Casimir bounds for a Heisenberg magnet on a tree of six sites

Site i has spin sᵢ and spin vector Sᵢ (ħ = 1). Enclose the lowest eigenvalue E₀ of
  (a) H = 2S₁·S₂ + 2S₂·S₃ + 2S₃·S₄ − S₄·S₅ − S₄·S₆, with all spins 1/2
  (b) H = S₁·S₂ + 3S₂·S₃ + 3S₃·S₄ + S₄·S₅ + S₄·S₆, with spin 3/2 on sites 1, 3, 4, 5 and 6; 2 on site 2
  (c) H = S₁·S₂ + S₂·S₃ + S₃·S₄ + S₄·S₅ + S₄·S₆, with spin 5/2 on sites 1 and 4; 1/2 on sites 2, 3, 5 and 6
  (d) H = S₁·S₂ + S₂·S₃ + S₃·S₄ + S₄·S₅ + S₄·S₆, with all spins 1

Bounds are rounded outwards (lower ones down, upper ones up). Percentages come from the rounded numbers as printed.

(a) Giving each term its own lowest eigenvalue, E₀ ≥ −5. Larger blocks can do better, and the addition of angular momenta solves some of them.

If the spins of two groups of sites add up to p ≥ q, the scalar product of their spin vectors is at least −q(p + 1). Allowing stars (a site with some of its neighbours), write H as the sum of the left sides in
  −S₄·S₅ ≥ −1/4
  −S₄·S₆ ≥ −1/4
  2S₃·S₄ ≥ −2·(1/2)·(3/2) = −3/2
  2S₂·(S₁ + S₃) ≥ −2·(1/2)·2 = −2
So E₀ ≥ −4.

For an upper bound, take 3a − b, where a = (1,2)(3,4)(5,6), b = (1,4)(2,3)(5,6) are products of singlets (↑↓ − ↓↑)/√2. Between two of them, Sᵢ·Sⱼ is −3/4 or 3/4 times the overlap if their bonds link i to j in an odd or even number of steps, and otherwise 0. So
  ⟨a|H|a⟩ = (3/4)(−2 − 2) = −3
  ⟨a|b⟩ = −1/2, ⟨a|H|b⟩ = (−3/8)(−2 − 2 − 2) = 9/4
  ⟨b|H|b⟩ = (3/4)(−2) = −3/2
and ⟨H⟩ = [9·(−3) − 6·(9/4) − 3/2]/[9 − 6·(−1/2) + 1] = −42/13 ≤ −3.2307.

Hence −4 ≤ E₀ ≤ −3.2307, a gap of 24% of the trial energy's depth below the spectrum's mean (at 0). Numerically (uncertified) E₀ ≈ −3.4446, so the lower bound has 72% of the slack.

(b) Term by term, E₀ ≥ −147/4.

Allowing stars, write H as the sum of the left sides in
  S₂·(S₁ + S₃) ≥ −2·4 = −8
  2S₃·(S₂ + S₄) ≥ −2·(3/2)·(9/2) = −27/2
  S₄·(S₃ + S₅ + S₆) ≥ −(3/2)·(11/2) = −33/4
The shared terms add up: 1 + 2 = 3 for S₂·S₃; 2 + 1 = 3 for S₃·S₄. So E₀ ≥ −119/4 = −29.75.

For an upper bound, take the state with
  S₁ + S₃ + S₅ + S₆ (spin 6) and S₂ + S₄ (spin 7/2) coupled to spin 5/2 up, with scalar product −49/2 and ⟨S₁ᶻ⟩ = ⟨S₃ᶻ⟩ = ⟨S₅ᶻ⟩ = ⟨S₆ᶻ⟩ = 5/4, ⟨S₂ᶻ⟩ = −10/7, ⟨S₄ᶻ⟩ = −15/14
In a group of sites at its largest spin p, Sᵢ acts as sᵢ/p times the group's spin, and an inner bond gives sᵢsⱼ. The moments follow from a rule: if spins p and q are coupled to total spin S with Sᶻ = S, the first has the mean z component [S(S+1) + p(p+1) − q(q+1)]/(2S + 2). This gives ⟨H⟩ = −7/2 + 3·(−7/2) + 3·(−21/8) − 21/8 − 21/8 = −217/8 = −27.125.

Hence −29.75 ≤ E₀ ≤ −27.125, a gap of 9.7% of the trial energy's depth below the spectrum's mean (at 0). Numerically E₀ ≈ −28.7853, so the upper bound has 63% of the slack.

(c) Term by term, E₀ ≥ −31/4.

Allowing stars, write H as the sum of the left sides in
  S₂·(S₁ + S₃) ≥ −(1/2)·4 = −2
  S₄·(S₃ + S₅ + S₆) ≥ −(3/2)·(7/2) = −21/4
So E₀ ≥ −29/4 = −7.25.

For an upper bound, take the state with
  S₁ and S₂ coupled to spin 2 up, with scalar product −7/4 and ⟨S₁ᶻ⟩ = 7/3, ⟨S₂ᶻ⟩ = −1/3
  S₄ and S₃ + S₅ + S₆ (spin 3/2) coupled to spin 1 down, with scalar product −21/4 and ⟨S₃ᶻ⟩ = ⟨S₅ᶻ⟩ = ⟨S₆ᶻ⟩ = 1/4, ⟨S₄ᶻ⟩ = −7/4
A bond between separate factors of the state gives ⟨Sᵢᶻ⟩⟨Sⱼᶻ⟩. This gives ⟨H⟩ = −7/4 + (−1/3)·(1/4) − 7/4 − 7/4 − 7/4 = −85/12 ≤ −7.0833.

Hence −7.25 ≤ E₀ ≤ −7.0833, a gap of 2.4% of the trial energy's depth below the spectrum's mean (at 0). Numerically E₀ ≈ −7.1708, so the upper bound has 52% of the slack.

(d) Term by term, E₀ ≥ −10.

Allowing stars, write H as the sum of the left sides in
  S₂·(S₁ + S₃) ≥ −1·3 = −3
  S₄·(S₃ + S₅ + S₆) ≥ −1·4 = −4
So E₀ ≥ −7.

For an upper bound, take the state with
  S₁ + S₃ (spin 2) and S₂ coupled to spin 1 up, with scalar product −3 and ⟨S₁ᶻ⟩ = ⟨S₃ᶻ⟩ = 3/4, ⟨S₂ᶻ⟩ = −1/2
  S₅ + S₆ (spin 2) and S₄ coupled to spin 1 up, with scalar product −3 and ⟨S₄ᶻ⟩ = −1/2, ⟨S₅ᶻ⟩ = ⟨S₆ᶻ⟩ = 3/4
This gives ⟨H⟩ = −3/2 − 3/2 + (3/4)·(−1/2) − 3/2 − 3/2 = −51/8 = −6.375.

Hence −7 ≤ E₀ ≤ −6.375, a gap of 9.8% of the trial energy's depth below the spectrum's mean (at 0). Numerically E₀ ≈ −6.8448, so the upper bound has 75% of the slack.